Ground-state energy of soft matter in 4 dimensions with the dome-shaped repulsion max(0, 1 − (r/1.7)²)³

Identical classical particles lie in 4 dimensions at mean density 1, with the pair energy v(r) = max(0, 1 − (r/1.7)²)³. They may coincide. Bound e₀, the infimum of the energy per particle e over all periodic configurations, with any cell and any number of particles in it.

Bounds are rounded outwards (lower ones down, upper ones up). Unless stated otherwise, gaps come from the printed bounds.

Poisson summation gives, for any smooth and rapidly falling radial h,
e = [ĥ(0) − h(0)]/2 + ½ Σ n (v − h)(r) + ½ Σ m ĥ(k),
where n is the mean number of partners at distance r, m ≥ 0 is the Bragg intensity at |k| > 0 (1 for each reciprocal vector of a lattice), and transforms use exp(−2πik·x). The first term is Cohn and Kumar's bound if h ≤ v and ĥ ≥ 0. Numerically v̂(0) = 4.1216, and v̂ dips to −0.037 at k = 0.93, so h = v isn't allowed. The D₄ crystal has its first Bragg shell at 1.189, and putting that at the dip would take (1.189/0.93)⁴ = 2.7 particles per site.

The best trial crystal from a wider scan, and four of its rivals, with each pair on a site costing v(0) = 1. Both v and e use the unrounded r, and e covers all shells, with the tail bounded.
crystal | per site | first three r (n) on other sites | v(r) | e, at most
D₄ | 3 | 1.565 (72), 2.213 (72), 2.711 (288) | 0.00354, 0, 0 | 1.1275
D₄ | 2 | 1.414 (48), 2 (48), 2.449 (192) | 0.0292, 0, 0 | 1.201
A₄ | 3 | 1.522 (60), 2.152 (90), 2.636 (180) | 0.00781, 0, 0 | 1.235
A₄* | 2 | 1.301 (20), 1.593 (40), 2.057 (40) | 0.0713, 0.00181, 0 | 1.249
A₄ | 2 | 1.375 (40), 1.945 (60), 2.382 (120) | 0.0412, 0, 0 | 1.325
Thick alternating slabs of two crystals do better: D₄ with 3 per site (volume 0.95 per particle, e ≤ 1.1893) and D₄ with 2 per site (volume 1.18 per particle, e ≤ 0.8672). The lever rule gives them 18/23 and 5/23 of the particles, so e₀ ≤ 1.1193.

A certificate of degree 3. With x = 0.6πr² and y = πk²/0.6, the transform takes x, x², x³ times e⁻ˣ to 2 − y, 6 − 6y + y², 24 − 36y + 12y² − y³ times 0.6^(−2) e⁻ʸ. So
h = (0.997 + 0.129x + 0.114x² − 0.0376x³) e⁻ˣ has
ĥ = 0.6^(−2) (1.0366 + 0.5406y − 0.3372y² + 0.0376y³) e⁻ʸ.
Interval arithmetic proves h ≤ v and ĥ ≥ 0. It's nearly tight at r = 0 (v = 1.000, h = 0.9970), r = 1.53 (v = 0.006859, h = 0.006736) and k = 0.99 (ĥ = 0.00020). With ĥ(0) = 2.8794 it gives e₀ ≥ 0.94.

Higher degrees, verified in the same way, with the best of five widths. Gaps are relative to the correlation energy, 0.9415, by which the upper bound undercuts the 2.0608 of uncorrelated particles. The shells (uncertified) are the first with a weight over 0.001 in the relaxed optimum, the cheapest n, m ≥ 0 that obey Poisson's formula to that degree. No configuration need have them.
degree | x/πr² | r (n) | k (m) | lower bound | gap | seconds (for that width)
3 | 0.6 | 0 (1.42), 1.535 (74.6) | 0.986 (30.9) | 0.950 | 18% | 0.02
7 | 0.6 | 0 (1.57), 1.528 (69.2), 2.456 (261) | 0.953 (26.9), 1.532 (102) | 1.0309 | 9.4% | 0.03
15 | 0.6 | 0 (1.59), 1.527 (68.5), 2.401 (200) | 0.949 (26.4), 1.492 (77.1) | 1.0407 | 8.3% | 0.07
27 | 0.6 | 0 (1.59), 1.527 (68.5), 2.399 (196) | 0.949 (26.4), 1.49 (75.8) | 1.0410 | 8.3% | 0.1
41 | 1.2 | 0 (1.59), 1.527 (68.5), 2.399 (196) | 0.949 (26.4), 1.49 (75.7) | 1.0410 | 8.3% | 0.2
So 1.0410 ≤ e₀ ≤ 1.1193.

The gap, from unrounded values, shell by shell in the best trial state (within a slab, m is multiplied by its density):
crystal, per site | shell | n or m | share of gap
D₄, 3 | r = 0 | 2 | under 0.1%
D₄, 3 | r = 1.545 | 72 | 2.6%
D₄, 3 | k = 0.915 | 25.3 | 15.1%
D₄, 3 | k = 1.294 | 25.3 | 27.0%
D₄, 2 | r = 0 | 1 | under 0.1%
D₄, 2 | r = 1.474 | 48 | 4.8%
D₄, 2 | k = 0.959 | 20.3 | 0.3%
D₄, 2 | k = 1.357 | 20.3 | 2.3%
The density difference between the slabs, which is intensity near k = 0, supplies 15.8%. Farther shells supply 32.1%.

The last h also proves e₀ ≥ 1.541ρ − 0.5 at every density ρ. If no two particles are closer than r₀, h ≤ v is only needed beyond it, and degree 41 gives e ≥ 1.0608 for r₀ = 0.2, e ≥ 1.0889 for r₀ = 0.3 and e ≥ 1.2036 for r₀ = 0.5. So no configuration that keeps all particles 0.5 apart can reach e₀.